Effective mass along ∇x from the ground state's density, in a face-centred cubic lattice with space group Fm3̄m

In the infinite continuum, H = −∇² + (∇²√ρ)/√ρ has ground state √ρ, where

ρ = 1 − 0.35 C₁ + 0.4 C₂
C₁ = cos x cos y cos z
C₂ = cos 3x cos y cos z + cyclic

For small k along ∇x the lowest band is φ|k|². Bound φ = m/m*, which is also a mean-field condensate's superfluid fraction at this density. “+ cyclic” adds the two images, under x → y → z → x, of all the terms before it in its sum.

Bounds are rounded outwards (lower ones down, upper ones up). Percentages come from the printed numbers.

For periodic u, the state √ρ exp(iκ(x + u)) has energy κ²J, where J = ⟨ρ|∇(x + u)|²⟩ is a mean over the cell. The best u is exact to order κ², so φ = min J. Subdividing the cell proves 0.14 ≤ ρ ≤ 1.86, so φ ≥ 0.14. By Cauchy–Schwarz, any conserved current also gives a lower bound. A uniform one gives φ ≥ 1/⟨1/ρ⟩ ≥ 0.91, and straight streamlines (Leggett) the mean of each line's harmonic mean, φ ≥ 0.91. At fixed x, ρ averages to 1, so no u(x) improves on φ ≤ 1.

Any u has a residual r = ∇·ρ∇(x + u), and correcting it would lower J by exactly ⟨r (−∇·ρ∇)⁻¹ r⟩. Replacing ρ there by its extremes puts the minimum between J − R/0.14 and J − R/1.86, where R = ⟨r (−∇²)⁻¹ r⟩. These 19 waves are needed, with −∇²f = tf:

wave | t | mean square
f₁ = sin x cos y cos z | 3 | 1/8
f₂ = sin 3x cos y cos z | 11 | 1/8
f₃ = sin x cos 3y cos z + sin x cos y cos 3z | 11 | 1/4
f₄ = sin 2x | 4 | 1/2
f₅ = sin 2x cos 2y + sin 2x cos 2z | 8 | 1/2
f₆ = sin 2x cos 2y cos 2z | 12 | 1/8
f₇ = sin 4x | 16 | 1/2
f₈ = sin 4x cos 2y + sin 4x cos 2z | 20 | 1/2
f₉ = sin 2x cos 4y + sin 2x cos 4z | 20 | 1/2
f₁₀ = sin 4x cos 2y cos 2z | 24 | 1/8
f₁₁ = sin 2x cos 4y cos 2z + sin 2x cos 2y cos 4z | 24 | 1/4
f₁₂ = sin 4x cos 4y + sin 4x cos 4z | 32 | 1/2
f₁₃ = sin 6x | 36 | 1/2
f₁₄ = sin 4x cos 4y cos 2z + sin 4x cos 2y cos 4z | 36 | 1/4
f₁₅ = sin 2x cos 4y cos 4z | 36 | 1/8
f₁₆ = sin 6x cos 2y + sin 6x cos 2z | 40 | 1/2
f₁₇ = sin 2x cos 6y + sin 2x cos 6z | 40 | 1/2
f₁₈ = sin 6x cos 2y cos 2z | 44 | 1/8
f₁₉ = sin 2x cos 6y cos 2z + sin 2x cos 2y cos 6z | 44 | 1/4

∇x·∇C₁ = −f₁ and ∇x·∇C₂ = −3 f₂ − f₃. So u = 0 has r = 0.35 f₁ − 1.2 f₂ − 0.4 f₃ and R = 0.35²×(1/8)/3 + 1.2²×(1/8)/11 + 0.4²×(1/4)/11 ≈ 0.025104, giving 0.820 ≤ φ ≤ 0.987, which gains nothing from below. Next vary u in f₁, f₂ and f₃.

−∇·(C₁∇f₁) = (1/4) f₄ + (1/2) f₅ + (3/4) f₆
−∇·(C₂∇f₁) = (1/4) f₄ + (1/4) f₆ + (1/2) f₇ + (3/4) f₈ + (3/4) f₉ + f₁₀ + f₁₁
−∇·(C₁∇f₂) = (3/4) f₄ + f₅ + (5/4) f₆ + (3/2) f₇ + (7/4) f₈ + 2 f₁₀
−∇·(C₂∇f₂) = (1/2) f₅ + (3/2) f₆ + (5/4) f₈ + (5/4) f₉ + 3 f₁₀ + (3/2) f₁₁ + 2 f₁₂ + (9/4) f₁₃ + (9/4) f₁₄ + (5/2) f₁₆ + (11/4) f₁₈
−∇·(C₁∇f₃) = f₅ + (5/2) f₆ + (7/4) f₉ + 2 f₁₁
−∇·(C₂∇f₃) = (1/2) f₄ + (5/4) f₈ − (5/4) f₉ + 3 f₁₀ + (3/2) f₁₁ + 2 f₁₂ + (9/4) f₁₄ + (9/2) f₁₅ + (5/2) f₁₇ + (11/4) f₁₉

With coefficients c₁, c₂ and c₃, J = 1 − 0.0875 c₁ + 0.3 c₂ + 0.2 c₃ + 0.375 c₁² + 1.375 c₂² + 2.75 c₃². Near its minimum, u = 0.12 f₁ − 0.11 f₂ − 0.04 f₃ has J ≈ 0.97494 and
r = −0.01 f₁ + 0.01 f₂ + 0.04 f₃ − 0.022375 f₄ − 0.0095 f₅ + 0.002375 f₆ − 0.08175 f₇ − 0.028375 f₈ − 0.0255 f₉ + 0.055 f₁₀ + 0.014 f₁₁ + 0.12 f₁₂ + 0.099 f₁₃ + 0.135 f₁₄ + 0.072 f₁₅ + 0.11 f₁₆ + 0.04 f₁₇ + 0.121 f₁₈ + 0.044 f₁₉.
Then R ≈ 0.00110 (its largest parts being 20% from f₁₂, 19% from f₇ and 14% from f₁₆), so 0.9670 ≤ φ ≤ 0.9744. The best u has the symmetry of ∇x·∇ρ, and all such waves up to a cutoff give:

symmetrized waves in u | J ≤ | φ ≥ | φ ≤ | width/(1 − φ) | time
5 with t ≤ 11 | 0.9749 | 0.9680 | 0.9744 | 24% | 1 ms
11 with t ≤ 20 | 0.9746 | 0.9693 | 0.9742 | 19% | 0.9 ms
25 with t ≤ 40 | 0.97388 | 0.97314 | 0.97383 | 2.6% | 1 ms
58 with t ≤ 75 | 0.97378 | 0.97365 | 0.97377 | 0.46% | 6 ms
131 with t ≤ 136 | 0.9737576 | 0.9737478 | 0.9737568 | 0.034% | 8 ms
292 with t ≤ 243 | 0.97375553 | 0.97375482 | 0.97375548 | 0.0025% | 17 ms

So 1.02695185 ≤ m*/m ≤ 1.02695256. Second order in ρ − 1 gives 1 − 0.025104, which is provably too high, by about 4.3% of 1 − φ.

Changing the modulation gives:

ρ | second order | certified φ
1 − 0.175 C₁ + 0.2 C₂ | 0.9937 | [0.9936, 0.9937]
1 − 0.35 C₁ | 0.9949 | [0.9948, 0.9949]